Cutting planes from counting electrons and coupling spins: 3 electrons in 4 orbitals of TiOCl₃²⁻ with its Ti–Cl3, Ti–Cl4 and Ti–Cl5 bonds stretched to 4.35 Å

TiOCl₃²⁻, tetrahedral at the metal, with its Ti–Cl3, Ti–Cl4 and Ti–Cl5 bonds stretched from 2.35 to 4.35 Å. Bond lengths in Å: Ti–O 1.66. We keep 3 electrons in 4 localized ROHF/def2-SVP orbitals of the doublet, and freeze the other 80. Filled in the mean field: 1 = π(Ti–O). Half filled: 2 = d(Ti). Empty: 3 = s(Ti), 4 = π*(Ti–O).

H = Σ h_pq E_pq + ½ Σ (pq|rs)(E_pq E_rs − δ_qr E_ps), where E_pq = a_p†a_q + b_p†b_q, and a and b annihilate up and down electrons. Our bounds are for this finite model, defined by these rounded integrals, with h_pq = h_qp, (pq|rs) = (qp|rs) = (rs|pq) and all others zero. All energies are in millihartree.
h11 = −1256, h22 = −1008, h33 = −623, h44 = −974, h12 = 1, h14 = 21, h23 = 4
(11|11) = 629, (11|22) = 329, (11|33) = 245, (11|44) = 408, (22|22) = 700, (22|33) = 325, (22|44) = 580, (33|33) = 247, (33|44) = 308, (44|44) = 584
(12|12) = 4, (13|13) = 6, (14|14) = 96, (23|23) = 10, (24|24) = 23, (34|34) = 7
(11|14) = −121, (11|23) = −3, (22|12) = −1, (22|14) = 104, (33|14) = 28, (44|12) = −1, (44|14) = 62, (44|23) = −5
(12|13) = −2, (12|24) = 8, (12|34) = −1, (13|24) = −1, (13|34) = 2, (14|23) = −2, (24|34) = −1

How far can a lower bound on the energy E of the lowest doublet be raised by linear inequalities that can be derived by hand, with no new matrix conditions? The variational 2-RDM (two-electron reduced density matrix) lower bound, or bootstrap, is a semidefinite program. Its unknowns are the one- and two-body moments (expectation values), and it minimizes ⟨H⟩ under conditions that the true state meets. The moments that it finds, the minimizer, need not be those of any state. They can be taken real, and averaged over spin rotations. For an open shell, averaging over rotations makes the program smaller but the bound weaker. We start with the sum rules ⟨N⟩ = 3, ⟨E_pq N⟩ = 3⟨E_pq⟩ and ⟨S²⟩ = ¾, and with ⟨O†O⟩ ≥ 0 for every O that removes two electrons (the P condition), adds two (Q) or moves one (G). At each step we try several further conditions, and keep the cheapest that gains at least three quarters as much as the best.

For orbital 1, say, α1 = a1†a1, β1 = b1†b1, α1′ = 1 − α1, n1 = E11, m1 = 2 − n1, q1 = n1 − 1, S1 is its spin, and z1 and s1 project on zero and single occupation. A configuration lists the number of electrons in each orbital. The upper bound comes from a trial state, here the lowest doublet eigenvector, at −2248.495. Its main configurations, with their weights rounded down, are 2100 97.9%, 0102 1.2%, 1101 0.77%. Numbers are computed in floating point unless they are called proved. Proved bounds are rounded outwards. Unproved energies and gains can be off by 1 in their last digit, as we round them so that they add up. Working uses the printed numbers, an expectation value given without working uses the unrounded moments, and a 0 may be a small number rounded.

Step 1. P, Q and G give −2250.455, which leaves a gap of 1.960. We show a few of the moments, rounded, in units of 10⁻⁵. We mostly pick ones that differ a lot from the trial state's, or that a test below depends on.
moment | meaning | trial state | minimizer
n3 | electrons in s(Ti) | 16 | 1708
q2 | excess electrons in d(Ti) | −7 | −1669
z1 | π(Ti–O) empty | 1279 | 1743
m1n4 | holes in π(Ti–O) times electrons in π*(Ti–O) | 5882 | 7870
m1q2 | holes in π(Ti–O) times excess electrons in d(Ti) | −5 | −3393
E41 | an electron from π(Ti–O) to π*(Ti–O) | 9093 | 10099
E41² | a pair from π(Ti–O) to π*(Ti–O) | −22346 | −25974
Against the trial state, the minimizer changes the terms of H that move no electrons by +2.80. Among the others, it saves most on moving a pair from π(Ti–O) to π*(Ti–O) (−3.48), then an electron from π(Ti–O) to π*(Ti–O) (−1.25).

To find the numbered tests, we scan thousands of simple inequalities at the minimizer, and pick a few that it breaks, favouring short ones with a large estimated gain.

(1) X = α1′ + β1′ − α4 takes integer values, so X(X − 1) ≥ 0.
⟨½X(X − 1)⟩ = ⟨α4 + α1′β1′ − α1′α4 − β1′α4⟩ = 2181 + 1743 − 2133 − 1802 = −11, which is impossible. The trial state gives 4.2. Mixing in 11/15.2 ≈ 72% of the trial state would repair it, so alone it can close at most that much of the gap.

(2) Let F be the part of H on π(Ti–O), d(Ti) and π*(Ti–O).
Diagonalizing it for each number of electrons and spin that can occur there, and rounding down to eighths, shows that F is at least: (0, 0) 0, (1, ½) −1257.625, (2, 0) −1998.625, (2, 1) −1964.5, (3, ½) −2248.5, (3, 3/2) −2044, (4, 0) −1926.125, (4, 1) −1942.875, (5, ½) −1042.875, (6, 0) 459.
With X = n1 + n2 + n4 − 3 and T = S1 + S2 + S4, it follows that F ≥ L = −2223 + 36 X + 259 X² − 36 T². This is a subsystem constraint.
As plain numbers, the minimizer has ⟨F⟩ = −2250, ⟨X⟩ = −0.01708, ⟨X²⟩ = 0.01718 and ⟨T²⟩ = 0.73719, so ⟨F − L⟩ = −2250 + 2223 − 36(−0.01708) − 259(0.01718) + 36(0.73719) ≈ −4.296, which is impossible. The trial state gives 1.58. So alone it can close at most 4.296/5.876 ≈ 73% of the gap.

A condition's cost is its number of Lagrange multipliers: one for an equation or inequality, and r(r + 1)/2 for each spin block with r rows, which makes 424 for P, Q and G. Its gain is the rise in the bound when we add it and solve again.
condition | cost | gain
(1) alone | 1 | 0.004
(2) alone | 1 | 1.058
(1) and (2) | 2 | 1.094
(1) for every choice of orbitals | 12 | 0.006
We keep (2) alone, and the gap falls to 0.902.

Step 2. The unit is now 10⁻⁴.
moment | meaning | trial state | minimizer
z1 | π(Ti–O) empty | 128 | 136
m1q2 | holes in π(Ti–O) times excess electrons in d(Ti) | −1 | −73
S1·S2 | spin correlation of π(Ti–O) and d(Ti) | −43 | −74
S2·S4 | spin correlation of d(Ti) and π*(Ti–O) | 19 | 63
E41 | an electron from π(Ti–O) to π*(Ti–O) | 909 | 936

(3) The spin of π(Ti–O) can't pair fully with d(Ti) and π*(Ti–O) at once. They have spin j ≤ 1, and its product with a spin ½ is at least −(j + 1)/2. So S1·(S2 + S4) ≥ −s1.
⟨s1 + S1·S2 + S1·S4⟩ = 86 + (−74) + (−40) = −28, which is impossible. The trial state gives 0.6.

(4) Let F be the part of H on π(Ti–O), d(Ti) and π*(Ti–O).
Diagonalizing it for each number of electrons and spin that can occur there shows that F is at least: (0, 0) 0, (1, ½) −1257.625, (2, 0) −1998.625, (2, 1) −1964.5, (3, ½) −2248.5, (3, 3/2) −2044, (4, 0) −1926.125, (4, 1) −1942.875, (5, ½) −1042.875, (6, 0) 459.
With X = n1 + n2 + n4 − 3 and T = S1 + S2 + S4, it follows that F ≥ L = −2262.375 − 30 X + 233 X² + 17 T².
As plain numbers, the minimizer has ⟨F⟩ = −2249.11, ⟨X⟩ = −0.0034, ⟨X²⟩ = 0.0037 and ⟨T²⟩ = 0.7483, so ⟨F − L⟩ = −2249.11 + 2262.375 + 30(−0.0034) − 233(0.0037) − 17(0.7483) ≈ −0.42, which is impossible. The trial state gives 1.2. So alone it can close at most 0.42/1.62 ≈ 26% of the gap.

(5) W = S1·S4 − 3 S2·S4 vanishes unless π*(Ti–O) has an unpaired electron. If only orbital 1 has one too, W ≥ −¾, and if only 2 has, W ≥ −¾. If both have, W is −½ in the quartet and ½ ± ½√13 in the doublets. So, rounding down, W ≥ −(11/8) s4.
⟨(11/8) s4 + S1·S4 − 3 S2·S4⟩ = (11/8)(59) + (−40) − 3(63) ≈ −148, which is impossible. The trial state gives 15.7.

A triangle inequality says that the probabilities of an occupation pattern on three spin orbitals and of its opposite have a nonnegative sum.
condition | cost | gain
(3) alone | 1 | 0.047
(4) alone | 1 | 0.152
(5) alone | 1 | 0.123
(1) alone | 1 | 0.036
(3), (4) and (5) | 3 | 0.276
(3) for every choice of orbitals | 12 | 0.047
(1) for every choice of orbitals | 12 | 0.036
(5) for every choice of orbitals | 24 | 0.123
all triangle inequalities | 112 | 0.074
The last addition has raised the gain of (1) from 0.004 to 0.036. We keep (3), (4) and (5), and the gap falls to 0.626.

Step 3.
moment | meaning | trial state | minimizer
q2 | excess electrons in d(Ti) | −1 | −28
m1q2 | holes in π(Ti–O) times excess electrons in d(Ti) | −1 | −65
q2n4 | excess electrons in d(Ti) times electrons in π*(Ti–O) | −1 | −67
E41 | an electron from π(Ti–O) to π*(Ti–O) | 909 | 903
E41² | a pair from π(Ti–O) to π*(Ti–O) | −2235 | −2244

(6) X = α2 + β2 + α4 − 1 takes integer values, so X(X − 1) ≥ 0.
⟨½X(X − 1)⟩ = ⟨1 − α2 − β2 − α4 + α2β2 + α2α4 + β2α4⟩ = 10000 − 4986 − 4986 − 171 + 0 + 73 + 65 = −5, which is impossible. The trial state gives 0.5.

condition | cost | gain
(6) alone | 1 | 0.021
(1) alone | 1 | 0.038
(6) for every choice of orbitals | 12 | 0.038
all triangle inequalities | 112 | 0.038
We keep (1) alone, and the gap falls to 0.588.

One more scan finds no promising inequality that differs much from the earlier tests, so we stop.

Erdahl's T1 condition is ⟨O†O + OO†⟩ ≥ 0 for any sum O of products of three annihilators. The three-body terms cancel. T2 is like T1, but for products of a creator followed by two annihilators. T2′ extends T2 by letting each of its two squares add its own single annihilators, on any of the same orbitals, to O.
These three additions cost 5, and close 70% of the gap. Leaving out each addition in turn would lose 0.000, 0.278 and 0.038. So (2) could now be dropped. For comparison, P, Q and G would leave 0.022 with all of T1 at a cost of 220, or 0.002 with all of T2′ at a cost of 2928. On top of all of T2′, our inequalities would add next to nothing.

For the member of the multiplet with Sz = S, which S₊ annihilates, instead of the average over rotations, P, Q and G alone would cost 1156 and leave an energy gap of 1.333.

For the conditions that we kept, the Lagrange multipliers write H as a constant plus terms with nonnegative expectation values (a sum-of-squares certificate, too long to print). Rounding them and the trial state, checking in exact arithmetic and rounding the result outwards proves −2249.083 ≤ E ≤ −2248.495.
Evaluating the certificate in the trial state shows where the remaining gap is, rounded so as to add up: 0.010 in P, 0.027 in Q, 0.060 in G, 0.487 in (3), (4) and (5) and 0.004 in (1). The other condition has under 0.001.